A stack of three layers of electrons

Fermions with the Coulomb interaction fill parallel planes, each with density 1/(πr_s²) and a neutralizing background in that plane, with no tunnelling. In Hartree units, we bound the ground-state energy per particle, ε, for d = 4, 10 and 20.

Layer | Height z | Charge | r_s | Flavours | Principal masses
1 | 0 | −1 | 15 | 6 | 1
2 | d | −1 | 15 | 6 | 5
3 | 2d | −1 | 15 | 2 | 1, 9

Bounds on ε are rounded outwards (lower ones down, upper ones up). Gaps and the trial's gain come from the printed numbers.

A layer with ν flavours has kinetic energy at least t = 1/(ν m r_s²), and its Fermi sea has the exchange energy −8/(3π√ν r_s), with m the masses' geometric mean and exchange reduced by the ellipse. From above, each layer is independently a sea, a polarized sea or a crystal (a polarized determinant of Gaussians on a triangular lattice). Let x be its share of the particles.

Layer | Share x | t | Exchange | Best state | Kinetic | Potential
1 | 1/3 | 0.000741 | −0.0231 | crystal | 0.00890 | −0.06627
2 | 1/3 | 0.000148 | −0.0231 | crystal | 0.00339 | −0.07004
3 | 1/3 | 0.000741 | −0.0372 | crystal | 0.00584 | −0.06753
So Σxt = 0.00054 and ε ≤ −0.0619.

From below (Onsager, Lieb–Narnhofer), smear each charge of layer i, and its background, over a ball of radius Rᵢ, and let zᵢⱼ be the layers' distances. By Newton's theorem that can only lower repulsion. The smeared energy is positive, once the self-energies 3x/(5R) are added. A sheet's potential is −2πn|z|, so unsmearing the backgrounds costs xᵢ⟨|zᵢⱼ + h − h′| − zᵢⱼ⟩/r_s,j² for each ordered pair of layers, h and h′ being heights in their balls. Within a layer that's 18xR/(35r_s²). For hollow shells 3/5 and 18/35 become 1/2 and 2/3.

d = 4 | 1 | 2 | 3
R | 10.5 | 10 | 10.5
R/r_s | 0.70 | 0.67 | 0.70
self-energy | 0.01905 | 0.02000 | 0.01905
own background | 0.00800 | 0.00762 | 0.00800
The overlap 1–2 (10.5 + 10 > 4) costs 0.00647, 2–3 (10 + 10.5 > 4) costs 0.00647 and 1–3 (10.5 + 10.5 > 8) costs 0.00212. So ε ≥ 0.00054 − 0.05810 − 0.02362 − 0.01506, which certifies −0.0963.

d = 10 | 1 | 2 | 3
R | 13.2 | 11.8 | 13.2
R/r_s | 0.88 | 0.79 | 0.88
self-energy | 0.01515 | 0.01695 | 0.01515
own background | 0.01006 | 0.00899 | 0.01006
The overlap 1–2 (13.2 + 11.8 > 10) costs 0.00220, 2–3 (11.8 + 13.2 > 10) costs 0.00220 and 1–3 (13.2 + 13.2 > 20) costs 0.00003. So ε ≥ 0.00054 − 0.04725 − 0.02911 − 0.00443, which certifies −0.0803.

d = 20 | 1 | 2 | 3
R | 15.5 | 15 | 15.5
R/r_s | 1.0 | 1.0 | 1.0
self-energy | 0.01290 | 0.01333 | 0.01290
own background | 0.01181 | 0.01143 | 0.01181
The overlap 1–2 (15.5 + 15 > 20) costs 0.00021 and 2–3 (15 + 15.5 > 20) costs 0.00021. So ε ≥ 0.00054 − 0.03913 − 0.03505 − 0.00042, which certifies −0.0741.

ε ≥ | d = 4 | d = 10 | d = 20
equal shells | −0.1010 (R = 8.2) | −0.0841 (R = 10) | −0.0769 (R = 12.3)
unequal shells | −0.1009 | −0.0839 | −0.0769
unequal balls | −0.0963 | −0.0803 | −0.0741
best gap/0.0624, the trial's gain over Σxt | 55% | 29% | 20%